H₄³⁺ as a centred triangle: a two-sided bound from Temple's inequality, with the next level bounded by Sturmians

An electron moves around these fixed nuclei, with positions (x, y, z) in bohr:
  1: charge 1 at (0, 0, 0)
  2: charge 1 at (1, 0, 0)
  3: charge 1 at (−0.5, 0.87, 0)
  4: charge 1 at (−0.5, −0.87, 0)
E is the ground-state energy. In atomic units, without the constant repulsion between the nuclei, H = −∇²/2 + V, where V is the sum over the nuclei of −(charge)/(distance from the nucleus). Write Δ for ∇².
A variational calculation with many Gaussians gives E ≈ −3.1269 (computed). It guides the search, but the proof does not rely on it. The task is to bound E from both sides, without a basis set. Proved bounds are rounded outwards at each step, and the window comes from the printed bounds.

Let E₁ be the next level among states that are even in y and z, as the lowest one is. On these states (H − E)(H − E₁) ≥ 0, as no level lies between. For a trial state with mean ⟨H⟩ < E₁ and variance σ² = ⟨H²⟩ − ⟨H⟩², that gives
  ⟨H⟩ − σ²/(E₁ − ⟨H⟩) ≤ E ≤ ⟨H⟩ (Temple's inequality).
E₁ may be replaced by a proved lower bound that is still above ⟨H⟩, but not by a variational estimate, which is too high. So first bound E₁ from below.

Let T = (k² − ∇²)/2. By the Birman–Schwinger principle, H has as many levels below −k²/2 as −kT⁻¹V has eigenvalues above k. For one nucleus of charge Z, that operator's eigenvalues are Z/n, and its eigenfunctions are the Sturmians of shell n, which are hydrogen-like orbitals that all have the exponent k. Keep the shells n ≤ N on each nucleus, and raise its other eigenvalues to Z/(N + 1). In the inner product ⟨f|T|g⟩, that gives
  −kT⁻¹V ≤ C + F,
where the number C is the sum of Z/(N + 1) over the nuclei, and F is the sum of Z(1/n − 1/(N + 1)) times the projection on each shell that is kept. F has finite rank, so its eigenvalues are those of a small matrix of the Sturmians' overlaps. These are polynomials times exponentials, such as (1 + kR) exp(−kR) for two 1s Sturmians a distance R apart. If C plus F's second largest eigenvalue on these states is at most k, then E₁ ≥ −k²/2. Each step tries one more shell on each group of nuclei, up to N = 3, and keeps the best if it gains enough. Here are the smallest such k, rounded up, as shells are added, where N is listed for the groups of nuclei {1} and {2, 3, 4}:
  N | size of the matrix | C | k | F's two largest eigenvalues | −k²/2, rounded down
  1, 1 | 3 | 2.000 | 2.47 | 0.792, 0.463 | −3.06
  2, 1 | 5 | 1.833 | 2.38 | 0.956, 0.541 | −2.84
  1, 2 | 8 | 1.500 | 2.13 | 1.218, 0.626 | −2.27 (kept)
  2, 2 | 10 | 1.333 | 2.06 | 1.407, 0.721 | −2.13
  1, 3 | 18 | 1.250 | 2.03 | 1.494, 0.775 | −2.07 (kept)
  2, 3 | 20 | 1.083 | 1.98 | 1.679, 0.894 | −1.97 (kept)
One more step, not shown, raises the bound by less than 5% of its distance from the computed E, so it is not kept. At k = 1.98, the condition was verified in interval arithmetic, which proves E₁ ≥ −1.97.

Terms that are alike share a coefficient, and are written as sums:
  Σ is over all the nuclei
  Σ_B is over nuclei 2, 3 and 4
  Σ_K is over the pairs (1, 2), (1, 3) and (1, 4), 1.0 apart
Inside a sum, a is the electron's distance from the first nucleus and b from the second. So |∇a| = 1 and Δa = 2/a, and c = ∇a·∇b is the cosine of the angle between the directions to the two nuclei. Also r² = x² + y² + z².

Now take ψ = P, with P a combination of Slater-like functions, so that Hψ = VP − ΔP/2. The variance is the mean square of Hψ/ψ − ⟨H⟩, the deviation of the local energy. The tables of regions show where that is large, but do not steer the search. Each round scans a fixed list of functions, with exponents and constants sized from the variational calculation, skipping any that are nearly combinations of those in use. Of the candidates that do not raise ⟨H⟩ too far, it keeps the one that gives the least σ². The others shown are sampled afterwards, favouring a low σ² or ⟨H⟩ but leaving out near-ties with the one kept. These rounds are only computed, and the last state is then treated rigorously.

Using the computed E, draw an exponent at random near 0.9√(−2E), and round it. Start with equal orbitals on all the nuclei, P = Σ(exp(−2.4a)).
Then ⟨H⟩ ≈ −2.86 and σ² ≈ 4.7. Temple's correction is about 4.7/0.89 ≈ 5.3.

Round 1. The variance comes from these regions:
  region | probability | share of σ² | mean deviation there
  within 0.3 of nucleus 1 | 5% | 13% | 1.5
  within 0.3 of nucleus 2, 3 or 4 | 10% | 73% | 4
  elsewhere | 85% | 14% | −0.5
Some of the candidates have these Laplacians:
  f = exp(−2.4√(0.5 + r²)), Δf = (5.76r²/(0.5 + r²) + 2.4r²/((0.5 + r²)√(0.5 + r²)) − 7.2/√(0.5 + r²)) exp(−2.4√(0.5 + r²)).
  f = exp(−4√(2 + r²)), Δf = (16r²/(2 + r²) + 4r²/((2 + r²)√(2 + r²)) − 12/√(2 + r²)) exp(−4√(2 + r²)).
  f = Σ_K(ab exp(−2a − 2b)), Δf = Σ_K((2a/b + 2b/a − 8a − 8b + 2c + 8ab − 4ac − 4bc + 8abc) exp(−2a − 2b)).
  f = Σ_B(a exp(−4a)), Δf = Σ_B((2/a − 16 + 16a) exp(−4a)).
  f = Σ_K((a + b) exp(−1.2a − 1.2b)), Δf = Σ_K((2/a − 2.4(a + b)/a + 2/b − 2.4(a + b)/b − 4.8(1 + c) + 2.88(1 + c)(a + b)) exp(−1.2a − 1.2b)).
  f = exp(−2.4√(2 + r²)), Δf = (5.76r²/(2 + r²) + 2.4r²/((2 + r²)√(2 + r²)) − 7.2/√(2 + r²)) exp(−2.4√(2 + r²)).
With the coefficients that minimize σ² for each of the 62 candidates, the results include:
  function | its coefficient | ⟨H⟩ | σ²
  exp(−2.4√(0.5 + r²)) | 12 | −3.109 | 0.234
  exp(−4√(2 + r²)) | 560 | −3.075 | 0.362
  Σ_K(ab exp(−2a − 2b)) | 5.4 | −3.061 | 0.705
  Σ_B(a exp(−4a)) | 1.7 | −2.845 | 2.02
  Σ_K((a + b) exp(−1.2a − 1.2b)) | 2.0 | −3.071 | 0.194
  exp(−2.4√(2 + r²)) | 48 | −3.102 | 0.162
Keep exp(−2.4√(2 + r²)). Rounded, P = Σ(exp(−2.4a)) + 50 exp(−2.4√(2 + r²)).
Then ⟨H⟩ ≈ −3.10 and σ² ≈ 0.16. Temple's correction is about 0.16/1.1 ≈ 0.15.

Round 2. The variance comes from these regions:
  region | probability | share of σ² | mean deviation there
  within 0.3 of nucleus 1 | 4% | 41% | −1.1
  within 0.3 of nucleus 2, 3 or 4 | 4% | 20% | 0.1
  in between | 91% | 39% | 0.04
  over 2 from every nucleus | 1% | under 0.5% | 0.20
Some of the candidates have these Laplacians:
  f = Σ_B(exp(−2.4a)/(1 + a)), Δf = Σ_B((−4.8/(a(1 + a)) + 5.76/(1 + a) − 2/(a(1 + a)²) + 4.8/(1 + a)² + 2/(1 + a)³) exp(−2.4a)).
  f = Σ_K((a − b)² exp(−1.2a − 1.2b)), Δf = Σ_K((4(a − b)/a − 2.4(a − b)²/a − 4(a − b)/b − 2.4(a − b)²/b + 4(1 − c) + 2.88(1 + c)(a − b)²) exp(−1.2a − 1.2b)).
  f = Σ_K(exp(−1.2a − 1.2b)), Δf = Σ_K((−2.4/a − 2.4/b + 2.88(1 + c)) exp(−1.2a − 1.2b)).
  f = Σ_K((b − a) exp(−2.4b)), Δf = Σ_K((−2/a + 2/b − 9.6 + 4.8a/b − 5.76a + 5.76b + 4.8c) exp(−2.4b)).
  f = Σ_K(b² exp(−2.4a)), Δf = Σ_K((6 − 4.8b²/a + 5.76b² − 9.6bc) exp(−2.4a)).
With the coefficients that minimize σ² for each of the 61 candidates, the results include:
  function | its coefficient | ⟨H⟩ | σ²
  Σ_B(exp(−2.4a)/(1 + a)) | −0.37 | −3.1124 | 0.0640
  Σ_K((a − b)² exp(−1.2a − 1.2b)) | 0.75 | −3.1021 | 0.128
  Σ_K(exp(−1.2a − 1.2b)) | 5.8 | −3.1258 | 0.00602
  Σ_K((b − a) exp(−2.4b)) | 0.38 | −3.1212 | 0.0285
  Σ_K(b² exp(−2.4a)) | 0.25 | −3.1034 | 0.102
Keep Σ_K(exp(−1.2a − 1.2b)). Rounded, P = Σ(exp(−2.4a)) + 60 exp(−2.4√(2 + r²)) + 6 Σ_K(exp(−1.2a − 1.2b)).
Then ⟨H⟩ ≈ −3.1258 and σ² ≈ 0.0062. Temple's correction is about 0.0062/1.2 ≈ 0.0052.

Round 3. The variance comes from these regions:
  region | probability | share of σ² | mean deviation there
  within 0.3 of nucleus 1 | 5% | 4% | 0.01
  within 0.3 of nucleus 2, 3 or 4 | 4% | 21% | −0.02
  elsewhere | 91% | 75% | within ±0.005
Some of the candidates have these Laplacians:
  f = Σ_K(exp(−1.2a − 2.4b)), Δf = Σ_K((−2.4/a − 4.8/b + 1.44(5 + 4c)) exp(−1.2a − 2.4b)).
  f = Σ_B(a² exp(−6a)), Δf = Σ_B((6 − 36a + 36a²) exp(−6a)).
  f = Σ_K(exp(−2a − 2b)), Δf = Σ_K((−4/a − 4/b + 8 + 8c) exp(−2a − 2b)).
  f = Σ_K(a² exp(−2.4b)), Δf = Σ_K((6 − 4.8a²/b + 5.76a² − 9.6ac) exp(−2.4b)).
  f = Σ_K((a² − b²) exp(−6a)), Δf = Σ_K((−36a + 12b²/a + 36a² − 36b² + 24bc) exp(−6a)).
With the coefficients that minimize σ² for each of the 60 candidates, the results include:
  function | its coefficient | ⟨H⟩ | σ²
  Σ_K(exp(−1.2a − 2.4b)) | −0.48 | −3.12588 | 0.00506
  Σ_K((a + b) exp(−1.2a − 1.2b)) | 1.1 | −3.12616 | 0.00306
  Σ_B(a² exp(−6a)) | 2.2 | −3.12629 | 0.00416
  Σ_K(exp(−2a − 2b)) | −3.8 | −3.12651 | 0.00151
  Σ_K(a² exp(−2.4b)) | 0.12 | −3.12603 | 0.00537
  Σ_K((a² − b²) exp(−6a)) | no gain (meaning under about 1%)
Keep Σ_K(exp(−2a − 2b)). Rounded, P = Σ(exp(−2.4a)) + 37 exp(−2.4√(2 + r²)) + 8.7 Σ_K(exp(−1.2a − 1.2b)) − 3.8 Σ_K(exp(−2a − 2b)).
Then ⟨H⟩ ≈ −3.1265 and σ² ≈ 0.0015. Temple's correction is about 0.0015/1.2 ≈ 0.0013.

Round 4. The variance comes from these regions:
  region | probability | share of σ² | mean deviation there
  within 0.3 of nucleus 1 | 5% | 5% | 0.014
  within 0.3 of nucleus 2, 3 or 4 | 4% | 21% | −0.03
  elsewhere | 91% | 74% | within ±0.0005
Some of the candidates have these Laplacians:
  f = Σ_K((b² − a²) exp(−4b)), Δf = Σ_K((8a²/b − 24b − 16a² + 16ac + 16b²) exp(−4b)).
  f = r² exp(−2.4√(0.5 + r²)), Δf = (6 + 5.76r⁴/(0.5 + r²) + 2.4r⁴/((0.5 + r²)√(0.5 + r²)) − 16.8r²/√(0.5 + r²)) exp(−2.4√(0.5 + r²)).
  f = Σ_K(exp(−2.4a)/(3 + b)), Δf = Σ_K((−4.8/(a(3 + b)) + 5.76/(3 + b) − 2/(b(3 + b)²) + 4.8c/(3 + b)² + 2/(3 + b)³) exp(−2.4a)).
  f = Σ_B(exp(−4a)), Δf = Σ_B((16 − 8/a) exp(−4a)).
With the coefficients that minimize σ² for each of the 58 candidates, the results include:
  function | its coefficient | ⟨H⟩ | σ²
  Σ_K((b² − a²) exp(−4b)) | 0.12 | −3.12673 | 5.59×10⁻⁴
  r² exp(−2.4√(0.5 + r²)) | 1.1 | −3.12676 | 6.17×10⁻⁴
  Σ_K(exp(−2.4a)/(3 + b)) | no gain
  Σ_B(exp(−4a)) | −0.093 | −3.12665 | 0.00110
Keep Σ_K((b² − a²) exp(−4b)). Rounded, P = Σ(exp(−2.4a)) + 29 exp(−2.4√(2 + r²)) + 6.2 Σ_K(exp(−1.2a − 1.2b)) − 3 Σ_K(exp(−2a − 2b)) + 0.12 Σ_K((b² − a²) exp(−4b)).
Then ⟨H⟩ ≈ −3.12673 and σ² ≈ 5.6×10⁻⁴. Temple's correction is about 5.6×10⁻⁴/1.2 ≈ 4.7×10⁻⁴.
One more round finds a smaller σ², but it is below the search's preset floor on σ², so that state is not kept, and the search stops.

For the last state kept, integration with interval arithmetic on boxes, with separate bounds at the nuclei and far away, gives −3.126747 ≤ ⟨H⟩ ≤ −3.126715 and σ² ≤ 5.62×10⁻⁴. Temple's correction is at most 5.62×10⁻⁴/1.15 ≤ 4.89×10⁻⁴, which proves −3.127236 ≤ E ≤ −3.126715, a window of 5.2×10⁻⁴.